Bounds on the magnetization of the extended Hubbard model on a chain with triangles, pentagons and four sites per cell at n = 1

Spin-½ electrons move on an infinite one-dimensional lattice with sites A, B, C and D in each cell. Each cell's bonds, with the far end's cell offset in brackets, are of four types:
  α: A–B, A–C(1)
  β: B–C
  γ: B–D, C–D
  δ: D–D(1)
Coordination numbers are 2 for A, 3 for B and C, and 4 for D.

  H = Σ_bonds [−t T_ij + V q_i q_j] + Σ_sites (U/2) q_i²,

with T_ij = Σ_σ (c†_iσ c_jσ + h.c.) and q_i = n_i − 1. Here t = 1, V = −0.5 and U = 8. There is n = 1 electron per site. Let m be twice the total Sᶻ per site, and e(m) the lowest energy per site at that m. How large can m be in a ground state, with and without a field term −b m?

Bounds are rounded outwards (lower ones down, upper ones up), and the lines' intercepts down. Percentages come from the printed numbers, and the percentage of saturation is rounded up.

Lower bounds come from Anderson's argument. In a symmetry-averaged state equivalent terms have equal means, so one cell of H − μ Σ q_i − 2bSᶻ has the same mean as any cluster operator h with the same total coefficient for each type of term. That mean is at least the lowest level of h over all particle numbers, or the sum of these if several clusters share h. The equivalent sites are B ~ C. The coefficients are optimized on the sites A0 B0 C0 D0 (I) and B0 C0 D0 D1 (II), and then on A0 D0 A1 B1 C1 D1 D2, there with T_ij and S_i·S_j allowed on further pairs (S_i the spin at i), in 2 s a point. Sites are named by position, so B1 is site B of cell 1. Upper bounds are from matrix-product states of bond dimension up to 56. The gap between the two is given relative to the energy 0.382 that the lowest trial state gains over uncorrelated sites, filled at random so as to minimize just the on-site terms. These have energy 0.

At m = 1/4, with sites numbered from 1 as listed, the coefficients on four sites, at μ = −0.02 and b = 0.41, round to
  h on I = −2 T_12 − 0.92 T_23 − 0.9 T_24 − 0.31 T_34 + 4 q_1² + 7.05 q_2² + 0.74 q_3² + 0.09 q_4² − q_1 q_2 − 0.25 q_2 q_3 − 0.13 q_2 q_4 − 0.85 q_3 q_4 + 0.02 q_1 + 0.11 q_2 − 0.06 q_3 − 0.13 q_4 − 0.82 Sᶻ_1 − 1.56 Sᶻ_2 − 0.09 Sᶻ_3 − 0.07 Sᶻ_4.
  h on II = −0.08 T_12 − 0.79(T_13 + T_23)/2 − T_34 + 0.21(q_1² + q_2²)/2 + 2.88 q_3² + 1.03 q_4² − 0.25 q_1 q_2 − 0.02(q_1 q_3 + q_2 q_3)/2 − 0.5 q_3 q_4 − 0.01(q_1 + q_2)/2 + 0.06 q_3 + 0.09 q_4 + 0.01(Sᶻ_1 + Sᶻ_2)/2 − 0.45 Sᶻ_3 − 0.3 Sᶻ_4.
With 0, 1, 2, … electrons the lowest levels are about 9.71, 2.19, −1.40, −1.744, −1.745, −1.747, −1.741, 1.90, 9.59 on I; 3.21, 0.18, −0.960, −0.964, −0.965, −0.90, −0.954, 0.33, 3.49 on II. The proved minima give e ≥ [−1.7471 − 0.9646 + 0.41]/4 ≥ −0.576. A separate certificate, not shown, has less rounded coefficients, and its own minima over all particle numbers give −0.575.

At m = 5/6, the coefficients on four sites, at μ = −0.52 and b = 1.07, round to
  h on I = −2 T_12 − 0.26 T_23 − 1.04 T_24 − 0.1 T_34 + 4 q_1² + 3.91 q_2² + 0.4 q_3² + 0.11 q_4² − q_1 q_2 − 0.03 q_2 q_3 − 4.3 q_2 q_4 − 0.25 q_3 q_4 + 0.52 q_1 − 0.51 q_2 + 0.15 q_3 + 0.04 q_4 − 2.14 Sᶻ_1 − 2.82 Sᶻ_2 − 0.15 Sᶻ_3 − 0.32 Sᶻ_4.
  h on II = −0.74 T_12 − 0.86(T_13 + T_23)/2 − T_34 + 3.69(q_1² + q_2²)/2 + 3.84 q_3² + 0.05 q_4² − 0.47 q_1 q_2 + 3.55(q_1 q_3 + q_2 q_3)/2 − 0.5 q_3 q_4 + 1.4(q_1 + q_2)/2 + 0.29 q_3 + 0.19 q_4 − 1.31(Sᶻ_1 + Sᶻ_2)/2 − 1.03 Sᶻ_3 − 0.79 Sᶻ_4.
The levels are about 2.64, −1.93, −2.704, −2.710, −2.716, −2.715, −2.712, −2.25, 3.04 on I; 8.28, 0.94, −0.76, −1.566, −1.565, −1.18, 0.88, 4.13, 12.04 on II. The proved minima give e ≥ [−2.7160 − 1.5665 + 1.07 × 10/3]/4 ≥ −0.179.

The table's other lower bounds, including all those on 7 sites, come from separate certificates that are not shown. Unless stated otherwise, what follows uses the better lower bound in each row. Full polarization is m = 1. Each certificate holds at every m, as a line of slope b below e(m).
m | lower bound, 4 sites | lower bound, 7 sites | upper bound | gap | the better bound's line
0 | −0.630 | −0.500 | −0.382 | 31% | −0.5
1/4 | −0.575 | −0.443 | −0.349 | 25% | −0.538 + 0.378m
1/2 | −0.454 | −0.336 | −0.272 | 17% | −0.594 + 0.516m
2/3 | −0.342 | −0.245 | −0.196 | 13% | −0.631 + 0.579m
3/4 | −0.268 | −0.196 | −0.157 | 10% | −0.644 + 0.597m
5/6 | −0.179 | −0.141 | −0.114 | 7.1% | −0.845 + 0.844m
The fully polarized state is a single product state, with e(1) = 0 exactly.

Without a field, no line may lie above a trial energy at the ground state's m. Here the state with m = 0 reaches −0.382, so m ≤ (−0.382 + 0.594)/0.516 ≤ 0.42. That is 42% of saturation at most. By convexity and spin reversal e(0) is the minimum, so full polarization costs at least 0.000 + 0.382 = 0.382 and at most 0.000 + 0.500 = 0.5 per site. To beat the state with m = 5/6, saturation needs b ≥ (0.000 + 0.114)/(1/6) ≥ 0.684.

In a field, m minimizes e − bm. A line a + sm and a trial value Φ of e − bm then require a + (s − b)m ≤ Φ.
  At b = 0.2 the state with m = 1/4 reaches −0.399, so m ≤ (−0.399 + 0.631)/(0.579 − 0.2) ≤ 0.62.
  At b = 0.3 the state with m = 1/4 reaches −0.424, so m ≤ (−0.424 + 0.644)/(0.597 − 0.3) ≤ 0.75.
  At b = 0.5 the state with m = 3/4 reaches −0.532, so m ≥ (−0.532 + 0.500)/(0 − 0.5) ≥ 0.06 and m ≤ (−0.532 + 0.845)/(0.844 − 0.5) ≤ 0.91.
  At b = 0.7 the state with m = 1 reaches −0.700, so m ≥ (−0.700 + 0.594)/(0.516 − 0.7) ≥ 0.57.

Convexity also brackets the field that holds a given m between chords (lower limits under 0.01 are left out):
  m = 1/4: b ≤ (−0.114 + 0.443)/(7/12) ≤ 0.57
  m = 1/2: b ≥ (−0.336 + 0.382)/0.5 ≥ 0.09 and b ≤ (−0.114 + 0.336)/(1/3) ≤ 0.67
  m = 2/3: b ≥ (−0.245 + 0.349)/(5/12) ≥ 0.24 and b ≤ (0.000 + 0.245)/(1/3) ≤ 0.74
  m = 3/4: b ≥ (−0.196 + 0.349)/0.5 ≥ 0.30 and b ≤ (0.000 + 0.196)/0.25 ≤ 0.79
  m = 5/6: b ≥ (−0.141 + 0.272)/(1/3) ≥ 0.39 and b ≤ (0.000 + 0.141)/(1/6) ≤ 0.85